Exactly solvable pieces for the spin-1/2 Heisenberg model on the triangle-decorated lonsdaleite lattice, J = (1/3, 3/4, 1, 1)

Spins 1/2 sit on the infinite lonsdaleite lattice with an extra site joined to both ends of every bond. Its 3D cell has twelve sites (A1 to A4, B1 to B6, C1, C2), and A4(−1,0,0) is A4 shifted by (−1,0,0) cells. Each cell's 24 bonds form four symmetry classes:
class 1, J₁ = 1/3: A1–A4, A1–A4(−1,0,0), A1–A4(0,1,0), A2–A3, A2–A3(−1,0,0), A2–A3(0,1,0) (original bonds, making sheets)
class 2, J₂ = 3/4: A1–B1, A1–B2, A1–B5, A2–B3, A2–B4, A2–B6, A3–B3, A3–B4(0,−1,0), A3–B6(1,0,0), A4–B1(0,−1,0), A4–B2, A4–B5(1,0,0) (making sheets)
class 3, J₃ = 1: A1–A2, A3–A4(0,0,1) (original bonds, making dimers)
class 4, J₄ = 1: A1–C1, A2–C1, A3–C2, A4–C2(0,0,−1) (making three-site paths)
H = Σ J Sᵢ·Sⱼ counts each bond once, with ħ = 1. Bound the ground-state energy per site, e.

Decimal bounds are rounded outwards (lower ones down, upper ones up). Gaps and percentages come from the printed numbers.

Let cₖ be the mean of ⟨S·S⟩ over class k. The classes have 1/2, 1, 1/6 and 1/3 bonds per site, so e = (1/6)c₁ + (3/4)c₂ + (1/6)c₃ + (1/3)c₄. An operator inequality on a small piece, averaged over its symmetry copies, constrains c₁, c₂, c₃ and c₄ in any state. Minimizing e under such constraints gives a lower bound. A piece's sites are numbered as listed, and a sum of spins shares its letter with its quantum number.

Single bonds allow −3/4 ≤ c₁, c₂, c₃, c₄ ≤ 1/4, so e ≥ −17/16, with the optimum c = (−3/4, −3/4, −3/4, −3/4).

Stars.
(a) On the two-arm star {C1, A1, A2}, K = S₂+S₃ and T = S₁+K give S₁·K = (1/2)T(T+1) − (1/2)K(K+1) − 3/8, with minimum −1 at (K, T) = (1, 1/2) (next 0 at (0, 1/2), then 1/2 at (1, 3/2)). Its two bonds of class 4 give 2c₄ ≥ −1, which the last optimum's −3/2 violates.
(b) On the four-arm star {A1, B1, B2, B5, C1}, K = S₂+S₃+S₄+S₅ and T = S₁+K give S₁·K = (1/2)T(T+1) − (1/2)K(K+1) − 3/8, with minimum −3/2 at (K, T) = (2, 3/2) (next −1 at (1, 1/2), then 0 at (0, 1/2)). Its bonds 1–2, 1–3, 1–4 (class 2) and 1–5 (class 4) give 3c₂ + c₄ ≥ −3/2, which the last optimum's −3 violates.
(c) On the five-arm star {A1, A2, B1, B2, B5, C1}, K = S₂+…+S₆ and T = S₁+K give S₁·K = (1/2)T(T+1) − (1/2)K(K+1) − 3/8, with minimum −7/4 at (K, T) = (5/2, 2) (next −5/4 at (3/2, 1), then −3/4 at (1/2, 0)). Its bonds 1–3, 1–4, 1–5 (class 2), 1–2 (class 3) and 1–6 (class 4) give 3c₂ + c₃ + c₄ ≥ −7/4, which the last optimum's −15/4 violates.
(d) On the seven-arm star {A1, A4, B1, B2, B5, C1, A4(−1,0,0), A4(0,1,0)}, K = S₂+…+S₈ and T = S₁+K give S₁·K = (1/2)T(T+1) − (1/2)K(K+1) − 3/8, with minimum −9/4 at (K, T) = (7/2, 3) (next −7/4 at (5/2, 2), then −5/4 at (3/2, 1)). Its bonds 1–2, 1–7, 1–8 (class 1), 1–3, 1–4, 1–5 (class 2) and 1–6 (class 4) give 3c₁ + 3c₂ + c₄ ≥ −9/4, which the last optimum's −21/4 violates.
By (a), (b), (c) and (d), e = (1/24)(2c₄) + (1/36)(3c₂ + c₄) + (1/6)(3c₂ + c₃ + c₄) + (1/18)(3c₁ + 3c₂ + c₄) ≥ −1/24 − 1/24 − 7/24 − 1/8 = −1/2, now at c = (−1/4, −1/3, −1/4, −1/2).

Simplices.
(e) On the triangle {A1, A4, B2}, T = S₁+S₂+S₃ gives S₁·S₂ + S₁·S₃ + S₂·S₃ = (1/2)T(T+1) − 9/8, with minimum −3/4 at T = 1/2 (next 3/4 at 3/2). Its bonds 1–2 (class 1) and 1–3, 2–3 (class 2) give c₁ + 2c₂ ≥ −3/4, which the last optimum's −11/12 violates.
(f) The triangle {A1, A2, C1} has the levels of (e). Its bonds 1–2 (class 3) and 1–3, 2–3 (class 4) give c₃ + 2c₄ ≥ −3/4, which the last optimum's −5/4 violates.
The new optimum also rests on a piece of an earlier kind.
(g) On the three-arm star {A1, B1, B2, B5}, K = S₂+S₃+S₄ and T = S₁+K give S₁·K = (1/2)T(T+1) − (1/2)K(K+1) − 3/8, with minimum −5/4 at (K, T) = (3/2, 1) (next −3/4 at (1/2, 0), then 1/4 at (1/2, 1)). Its three bonds of class 2 give 3c₂ ≥ −5/4, which the last optimum's −1 satisfies.
By (g), (e) and (f), e = (5/36)(3c₂) + (1/6)(c₁ + 2c₂) + (1/6)(c₃ + 2c₄) ≥ −25/144 − 1/8 − 1/8 = −61/144, now at c = (1/12, −5/12, −1/4, −1/4).

Pieces with weighted inner bonds.
(h) On the 6-site piece {A1, B1, B2, B5, A2, C1}, K = S₅+S₆, L = S₂+S₃+S₄+K and T = S₁+L give 2S₁·L + S₅·S₆ = T(T+1) − L(L+1) + (1/2)K(K+1) − 3/2, with minimum −13/4 at (K, L, T) = (0, 3/2, 1) and (1, 5/2, 2) (next −9/4 at (0, 1/2, 0) and (1, 3/2, 1)). Its bonds 1–2, 1–3, 1–4 (class 2), 1–5 (class 3) and 1–6, 5–6 (class 4), counted with their weights, give 6c₂ + 2c₃ + 3c₄ ≥ −13/4, which the last optimum's −15/4 violates.
(i) On the 8-site piece {A1, C1, A4, B2, B1, A4(0,1,0), B5, A4(−1,0,0)}, K = S₃+S₄, L = S₅+S₆, M = S₇+S₈, N = S₂+K+L+M and T = S₁+N give 2S₁·N + S₇·S₈ + S₅·S₆ + S₃·S₄ = T(T+1) − N(N+1) + (1/2)M(M+1) + (1/2)L(L+1) + (1/2)K(K+1) − 3, with minimum −15/4 at (K, L, M, N, T) = (0, 0, 0, 1/2, 0), (0, 0, 1, 3/2, 1), (0, 1, 1, 5/2, 2) and (1, 1, 1, 7/2, 3) (next −11/4), up to swapping like groups of sites. Its bonds 1–3, 1–6, 1–8 (class 1), 1–4, 1–5, 1–7, 3–4, 5–6, 7–8 (class 2) and 1–2 (class 4), counted with their weights, give 6c₁ + 9c₂ + 2c₄ ≥ −15/4, which the last optimum's −15/4 just meets.
By (b), (f), (h) and (i), e = (1/54)(3c₂ + c₄) + (1/54)(c₃ + 2c₄) + (2/27)(6c₂ + 2c₃ + 3c₄) + (1/36)(6c₁ + 9c₂ + 2c₄) ≥ −1/36 − 1/72 − 13/54 − 5/48 = −167/432, now at c = (1/18, −13/36, 1/12, −5/12).

Trial states give upper bounds.
Point the spins in a plane, with A1 at 0°, A2 at 120°, A3 at 120°, A4 at 0°, B1 at 180°, B2 at 180°, B3 at 300°, B4 at 300°, B5 at 180°, B6 at 300°, C1 at 240°, C2 at 240° in every cell. Then c₁ = (1/4)cos 0°, c₂ = (1/4)cos 180°, c₃ = (1/4)cos 120° and c₄ = (1/4)cos 120°, so e ≤ −5/24 < −0.2083.
Put B1, B2, B3, B4, B5, B6, C1 and C2 down and A1, A2, A3 and A4 up in every cell. Then 0 of 6, 12 of 12, 0 of 2 and 4 of 4 bonds are antiparallel, so c = (1/4, −1/4, 1/4, −1/4) and e ≤ −3/16 = −0.1875.
On each antiparallel bond, with i up and j down, now apply exp(−2iθ SˣᵢSʸⱼ), and write s = sin θ, u = cos θ. These gates commute, and a partner of spin S shortens a site's mean spin by u^(2S). Summing 2S over a site's partners gives m = 4 (A1, A2, A3, A4) and 2 (B1, B2, B3, B4, B5, B6, C1, C2). With g = uᵐ⁻¹, a gated bond's ⟨S·S⟩ is multiplied by gᵢgⱼ + s(gᵢ + gⱼ), and any other's by u^(2S) for each partner that its ends don't share:
  c₁ = (1/4)u⁶
  c₂ = −(1/4)u⁴ − (1/4)su − (1/4)su³
  c₃ = (1/4)u⁶
  c₄ = −(1/4)u⁴ − (1/4)su − (1/4)su³
At s = 0.44, c ≈ (0.1311, −0.3410, 0.1311, −0.3410) and e ≤ −0.3257.
Or isolate the bonds {A1, C1} and {A3, C2} and the three-arm stars {A2, B3, B4, B6} and {A4, B2, B1(0,−1,0), B5(1,0,0)}, repeated in every cell. Rotation-averaged ground states make all other bonds vanish. On {A2, B3, B4, B6}, K = S₂+S₃+S₄ and T = S₁+K give (3/4)S₁·K = (3/8)T(T+1) − (3/8)K(K+1) − 9/32, with minimum −15/16 at (K, T) = (3/2, 1). So e ≤ (−2 × 3/4 − 2 × 15/16)/12 = −9/32 = −0.28125.

Each row keeps the pieces above it, except in the last column. Gaps run from the exact fractions above to the −0.3257 of the gated state, relative to its magnitude.
pieces added | inequalities kept for these pieces (the strongest for each left side) | e ≥ | gap | e ≥ from these and single bonds
single bonds | 8 | −1.0625 | 226% | −1.0625
stars | 37 | −0.5000 | 54% | −0.5000
simplices | 2 | −0.4237 | 30% | −0.4584
pieces with weighted inner bonds | 58 | −0.3866 | 19% | −0.3910
The last column also rests on:
  c₁ + 2c₂ + c₃ + 2c₄ ≥ −3/2, from weights 1 (1–2, 1–3, 1–4, 1–5, 2–3, 4–5) on the bow tie {A1, A2, C1, A4, B2}
  for simplices, e = (5/24)(−c₁) + (3/8)(c₁ + 2c₂) + (1/6)(c₃ + 2c₄) ≥ −5/96 − 9/32 − 1/8 = −11/24
  for pieces with weighted inner bonds, e = (5/306)(−c₃) + (1/51)(c₁ + 2c₂ + c₃ + 2c₄) + (25/306)(6c₂ + 2c₃ + 3c₄) + (5/204)(6c₁ + 9c₂ + 2c₄) ≥ −5/1224 − 1/34 − 325/1224 − 25/272 = −319/816
Of the inequalities kept in all rows together, 87 aren't printed above, as no bound in the table needs them.

So −0.3866 ≤ e ≤ −0.3257. The gated state leaves slack 0.1360 in (b), 0.1991 in (f), 0.4432 in (h) and 0.7856 in (i). Multiplied by 1/54, 1/54, 2/27 and 1/36, that is 4%, 6%, 54% and 36% of the gap of 0.0609. With e ≤ −0.3257, single bonds and the lettered inequalities force c₁ ≥ −0.336; −0.417 ≤ c₂ ≤ −0.193; c₄ ≥ −0.500.

Varying J₄ alone also uses:
  3c₂ + c₃ ≥ −3/2, from equal weights on the four-arm star {A1, A2, B1, B2, B5}
  6c₁ + 9c₂ ≥ −13/4, from weights 2 (1–2, 1–3, 1–4, 1–5, 1–6, 1–7) and 1 (2–3, 4–5, 6–7) on the three-triangle windmill {A1, A4, B2, B1, A4(0,1,0), B5, A4(−1,0,0)}
The bound is then a broken line:
J₄ | optimal c | e ≥
0 to 3/4 | (1/12, −5/12, −1/4, −1/12) | −49/144 − (1/36)J₄
3/4 to 11/12 | (1/12, −5/12, 0, −1/4) | −43/144 − (1/12)J₄
11/12 to 5/3 | (1/18, −13/36, 1/12, −5/12) | −107/432 − (5/36)J₄
5/3 to 2 | (1/24, −1/3, 1/4, −1/2) | −29/144 − (1/6)J₄